Temple's bound by hand for the lowest S level of charges −3, −1, +9 with masses 2, 1, 8

Particles 1, 2 and 3 have charges −3, −1, +9 and masses 2, 1, 8, and move in continuous space. With ħ = 1,
H = p₁²/4 + p₂²/2 + p₃²/16 − 27/r₁ − 9/r₂ + 3/r₁₂,
where r₁ and r₂ are measured from particle 3 and p₃ = −p₁ − p₂.
The S sector has L = 0 and even parity. Its continuum starts at E∞ = −583.2, the 1s energy of the pair (1, 3), whose reduced mass is 1.6. Enclose its lowest level E₁ with a single exponential, relative to the binding energy B = E∞ − E₁.

Bounds are rounded outwards (lower ones down, upper ones up). Gaps and the final percentages come from the printed numbers.

Removing the recoil. Particle 3's kinetic energy and a share of particle 1's attraction form a hydrogenic problem, so p₃²/16 − 5.4/r₁ ≥ −8 × 5.4²/2. That leaves an atom with a fixed centre:
H ≥ H′ = p₁²/4 + p₂²/2 − 21.6/r₁ − 9/r₂ + 3/r₁₂ − 116.64

The next level. Removing the positive term 3/r₁₂ lowers the first levels to −623.7 (1s1s), −593.32… (1s2s) and −587.7 (1s3s). On 1s1s and 1s2s, r₁₂ has the matrix D ≈ [0.17129, −0.061139; −0.061139, 0.66785], and by Cauchy–Schwarz 1/r₁₂ is at least the operator that is D⁻¹ on them and 0 elsewhere (Bazley's projection). Adding 3D⁻¹ to their energies gives [−605.59, 1.66; 1.66, −588.68], with eigenvalues −605.75 and −588.52. 1s3s and the higher states stay put, so, rounding down, E₂ ≥ −588.6. With no level in between, (H − E₁)(H + 588.6) ≥ 0, which is Temple's E₁ ≥ ⟨H⟩ − σ²/(−588.6 − ⟨H⟩) for a state with ⟨H⟩ < −588.6 and variance σ².

An uncorrelated function. Take φ = exp(−43.2r₁ − 2r₂), with θᵢ the angle at particle i:
Hφ/φ = −585.45 − 6.75/r₂ + 3/r₁₂ − 10.8 cos θ₃.
Here ⟨1/r₂⟩ = 2, ⟨1/r₁₂⟩ ≈ 1.992 and ⟨cos θ₃⟩ = 0, so ⟨H⟩ ≈ −585.450 − 13.500 + 5.976 = −592.974, which rounds up to −592.97. Also ⟨1/r₁₂²⟩ ≈ 7.840, ⟨1/r₂²⟩ = 8, ⟨1/(r₂r₁₂)⟩ = 95472/12769, ⟨cos² θ₃⟩ = 1/3 and ⟨cos θ₃/r₁₂⟩ ≈ 0.08084. The covariances of 1/r₂, 1/r₁₂ and cos θ₃ are
[4.00, 3.49, 0; 3.49, 3.87, 0.0808; 0, 0.0808, 0.333].
Weighted by the coefficients in Hφ/φ, the diagonal gives 182 + 35 + 39 and the cross terms −147, so σ² ≈ 109. Subtracting 109/4.37 gives −618.0 ≤ E₁ ≤ −592.97.

A correlated function. Take φ = exp(−43.2r₁ − 1.5r₂ − 0.35r₁₂):
Hφ/φ = −584.5575 − 7.3125/r₂ + 3.525/r₁₂ − 7.56 cos θ₁ − 0.525 cos θ₂ − 8.1 cos θ₃.
Here ⟨1/r₂⟩ ≈ 1.849, ⟨1/r₁₂⟩ ≈ 1.845, ⟨cos θ₁⟩ ≈ 0.03461, ⟨cos θ₂⟩ ≈ 0.9967 and ⟨cos θ₃⟩ ≈ 0.008075, so ⟨H⟩ ≈ −584.558 − 13.521 + 6.504 − 0.262 − 0.523 − 0.065 = −592.425, which rounds up to −592.42. The covariances of 1/r₂, 1/r₁₂, cos θ₁, cos θ₂ and cos θ₃ are
[3.404, 3.018, 0.06986, −0.02098, −1.700e-4; 3.018, 3.342, −7.178e-4, −0.02067, 0.06986; 0.06986, −7.178e-4, 0.3332, −4.785e-4, −0.3315; −0.02098, −0.02067, −4.785e-4, 4.521e-4, −4.857e-4; −1.700e-4, 0.06986, −0.3315, −4.857e-4, 0.3334].
Weighted by the coefficients in Hφ/φ, the diagonal gives 182.0 + 41.5 + 19.0 + 0.0001 + 21.9 and the cross terms −192.5, so σ² ≈ 71.9. Subtracting 71.9/3.82 gives −611.3 ≤ E₁ ≤ −592.42.

For scale, a separate calculation with 111 Hylleraas terms gives −599.8805 ≤ E₁ ≤ −599.8755, whose upper end gives B ≈ 16.7. These are several choices of exp(−αr₁ − βr₂ + γr₁₂), some tuned on a coarse grid:
choice | α, β, γ | E₁ ≤ | σ² | E₁ ≥ | gap/B
hydrogenic | 43.2, 8, 0 | −596.28 | 848 | −707 | 6.6
tuned for ⟨H⟩ at γ = 0 | 43.2, 5.5, 0 | −599.58 | 326 | −629.3 | 1.8
tuned for Temple at γ = 0 | 43.2, 2, 0 | −592.97 | 109 | −618.0 | 1.5
tuned for ⟨H⟩ | 43.2, 5, −0.65 | −599.78 | 213.6 | −618.9 | 1.1
tuned for Temple | 43.2, 1.5, −0.35 | −592.42 | 71.9 | −611.3 | 1.1
exact cusps | 43.2, 8, 2 | −596.93 | 2395 | −885 | 17

One more term, ψ = (1 + t f) exp(−43.2r₁ − 1.5r₂ − 0.35r₁₂), with t chosen for the lower bound:
f | t | E₁ ≤ | σ² | E₁ ≥ | gap/B
r₂² | −0.063 | −592.825 | 77.2 | −611.1 | 1.1
The table leaves out f = r₁₂, r₁₂², r₁r₂ cos θ₃, (r₁ − r₂)², r₁r₂, r₁, r₂ and (r₁₂ − r₂), each of which removes under 3% of the lower bound's error. For f = r₂², in Lehmann's form, E₁ ≥ −588.6 + ‖(H + 588.6)ψ‖²/⟨ψ|H + 588.6|ψ⟩ ≈ −588.6 − (86.53 + 23.04t + 45.26t²)/(3.824 + 0.2630t − 4.030t²), which at t = −0.063 is at least −611.1.

Measured from −599.8755, that function's upper bound is 42% of B higher and its lower bound 67% lower, against 140% without repulsion. Bazley's small matrix itself gives E₁ ≥ −605.8, which is 35% lower, and so beats every Temple bound from these one- and two-term functions.